The best order of 8 unequal ions on a ring

8 classical particles move on a circle of radius 1: 1 of kind A (charge q = 1), 2 of kind B (charge q = 3), 1 of kind C (charge q = 4), 2 of kind D (charge q = 6) and 2 of kind E (charge q = 9). A pair at chord distance r adds qq′/r. Find the order in the ground state, and enclose its energy E₀.

Bounds, including the cost of other orders, are rounded outwards (lower ones down, upper ones up), and the closest rival's energy down and its slack up. Percentages come from the printed bounds.

Clusters first. Each pair is best off diametrically opposite, which gives AB 2 × 1.5, AC 1 × 2, AD 2 × 3, AE 2 × 4.5, BB 1 × 4.5, BC 2 × 6, BD 4 × 9, BE 4 × 13.5, CD 2 × 12, CE 2 × 18, DD 1 × 18, DE 4 × 27, EE 1 × 40.5. So E₀ ≥ 353. The sum of a triple's three such pair energies has the minimum (certified as below) ABB 8.437 (×1), ABC 10.611 (×2), ABD 14.895 (×4), ABE 21.231 (×4), ACD 18.665 (×2), ACE 26.573 (×2), ADD 26.110 (×1), ADE 37.140 (×4), AEE 52.820 (×1), BBC 19.019 (×1), BBD 25.733 (×2), BBE 35.587 (×2), BCD 30.938 (×4), BCE 42.503 (×4), BDD 41.122 (×2), BDE 56.052 (×8), BEE 75.937 (×2), CDD 48.317 (×1), CDE 65.133 (×4), CEE 87.046 (×1), DDE 82.851 (×2), DEE 108.713 (×2). Each pair lies in 6 triples, and dividing the total by 6 gives E₀ ≥ 398.18. The 70 clusters of 4, divided by 15, give 434.42. The 56 clusters of 5, divided by 20, give 465.35.

In a fixed cyclic order a pair's angle θ stays between 0 and 2π, and with r = 2 sin(θ/2) its energy has a second derivative of at least (1/8)qq′. Under shifts δ with Σqδ = 0, the pairs' Taylor terms ½ × (1/8)qq′(δ − δ′)² add up to (41/16)Σqδ², as Σq = 41. So trial angles with net torques G (per radian) bound their whole order by E ≥ E_trial − Σ (4/41)G²/q. Take ADBECDBE at 0, 33.68, 76.47, 126.6, 180.84, 227.31, 270.03, 320.06 degrees. For each later particle, a row gives the distance, the pair energy and the torque on that particle, each calculated from the angles.
A₁ | 0.5794, 10.355538, 17.1064 | 1.2378, 2.4237006, 1.5381 | 1.7867, 5.0370989, 1.2667 | 1.9999, 2.0000537, −0.0073 | 1.832, 3.2751878, −0.7173 | 1.4138, 2.1218759, −1.0615 | 0.6831, 13.1760764, −18.13
D₂ | 0.7296, 24.6713547, 31.485 | 1.4498, 37.246844, 17.6977 | 1.9184, 12.510225, 1.8434 | 1.9859, 18.1280844, −1.0832 | 1.763, 10.2097588, −2.7343 | 1.1983, 45.0628369, −30.1074
B₃ | 0.8473, 31.8662157, 34.0677 | 1.58, 7.5949893, 2.9472 | 1.9356, 9.2994699, 1.2094 | 1.986, 4.5316911, −0.2694 | 1.6999, 15.8834989, −4.9231
E₄ | 0.9117, 39.4861862, 38.5482 | 1.54, 35.0643716, 14.5271 | 1.899, 14.217895, 2.349 | 1.9862, 40.7810046, −2.4062
C₅ | 0.789, 30.4179962, 35.4255 | 1.4042, 8.5459018, 4.3338 | 1.8747, 19.2032197, 3.5689
D₆ | 0.7285, 24.7098856, 31.591 | 1.4477, 37.2994693, 17.7754
B₇ | 0.8457, 31.9257983, 34.2092
particle | G | slack
A₁ | 0.0049 | 2.3×10⁻⁶
D₂ | 0.0052 | 4.4×10⁻⁷
B₃ | −0.0087 | 2.5×10⁻⁶
E₄ | 0.014 | 2.1×10⁻⁶
C₅ | 0.0033 | 2.7×10⁻⁷
D₆ | −0.0049 | 3.9×10⁻⁷
B₇ | −0.0006 | 1.2×10⁻⁸
E₈ | −0.0132 | 1.9×10⁻⁶
The rows' pair energies sum to 38.3895313 + 147.8291038 + 69.1758649 + 129.5494574 + 58.1671177 + 62.0093549 + 31.9257983. The minimum for ADBECDBE is therefore in [537.046218, 537.046229].

trial for ADBECDBE | lower | upper | gap/E₀
equal spacing | 502 | 544 | 7.8%
equilibrium rounded to 5° | 533.6 | 537.4 | 0.71%
equilibrium rounded to 1° | 536.70 | 537.08 | 0.071%
equilibrium rounded to 0.1° | 537.0443 | 537.0465 | 0.00041%
Measured from the final upper bound, the cluster bounds leave 34%, 26%, 19% and 13%.

The closest rival, ADBEBDCE, taken at 0, 33.7, 76.48, 126.55, 176.58, 219.3, 265.77, 320, has the torques −0.0034, 0.0005, −0.0109, 0.0013, 0.0092, −0.0023, −0.009, 0.0146, so it can't go below its energy less its slack, 537.046375 − 0.000013 = 537.046362. Certifying all 318 orders (up to rotation and reflection) at their equilibria, in interval arithmetic, took 0.7 s. The table has the lowest 14 and the highest two.
rank | order | spacings, each to the nearest degree | E, at least
1 | ADBECDBE | 34, 43, 50, 54, 46, 43, 50, 40 | 537.0462272
2 | ADBEBDCE | 34, 43, 50, 50, 43, 46, 54, 40 | 537.046374
3 | ADCEBDBE | 34, 47, 54, 50, 43, 43, 50, 40 | 537.04903
4 | ADCDBEBE | 34, 46, 46, 43, 50, 51, 51, 40 | 537.0872
5 | ADDBECBE | 34, 53, 43, 50, 54, 37, 50, 40 | 537.163
6 | ADDBEBCE | 34, 53, 43, 50, 50, 37, 54, 40 | 537.163
7 | ACEBDDBE | 28, 54, 50, 43, 53, 43, 50, 39 | 537.172
8 | AEBDCDBE | 41, 50, 43, 46, 46, 43, 50, 41 | 537.176
9 | ADBDCEBE | 34, 42, 42, 46, 54, 51, 51, 40 | 537.188
10 | ACDDBEBE | 28, 46, 53, 43, 50, 51, 51, 39 | 537.205
11 | ADBEBECD | 32, 43, 50, 51, 51, 54, 46, 33 | 537.232
12 | ADDCBEBE | 34, 53, 46, 36, 50, 51, 51, 40 | 537.239
13 | ADDCEBBE | 34, 53, 47, 54, 50, 33, 50, 40 | 537.239
14 | ABEBDDCE | 25, 50, 50, 43, 53, 47, 54, 39 | 537.260
317 | ABBDEEDC | 23, 31, 41, 61, 71, 61, 45, 26 | 539.99
318 | ABCDEEDB | 22, 35, 45, 62, 71, 61, 41, 23 | 540.08
The first equilibrium's energy is at most 537.0462273. So 537.0462272 ≤ E₀ ≤ 537.0462273, and the ground state is ADBECDBE. Any inequivalent order costs at least 0.00014 more, about 2.6×10⁻⁵% of E₀.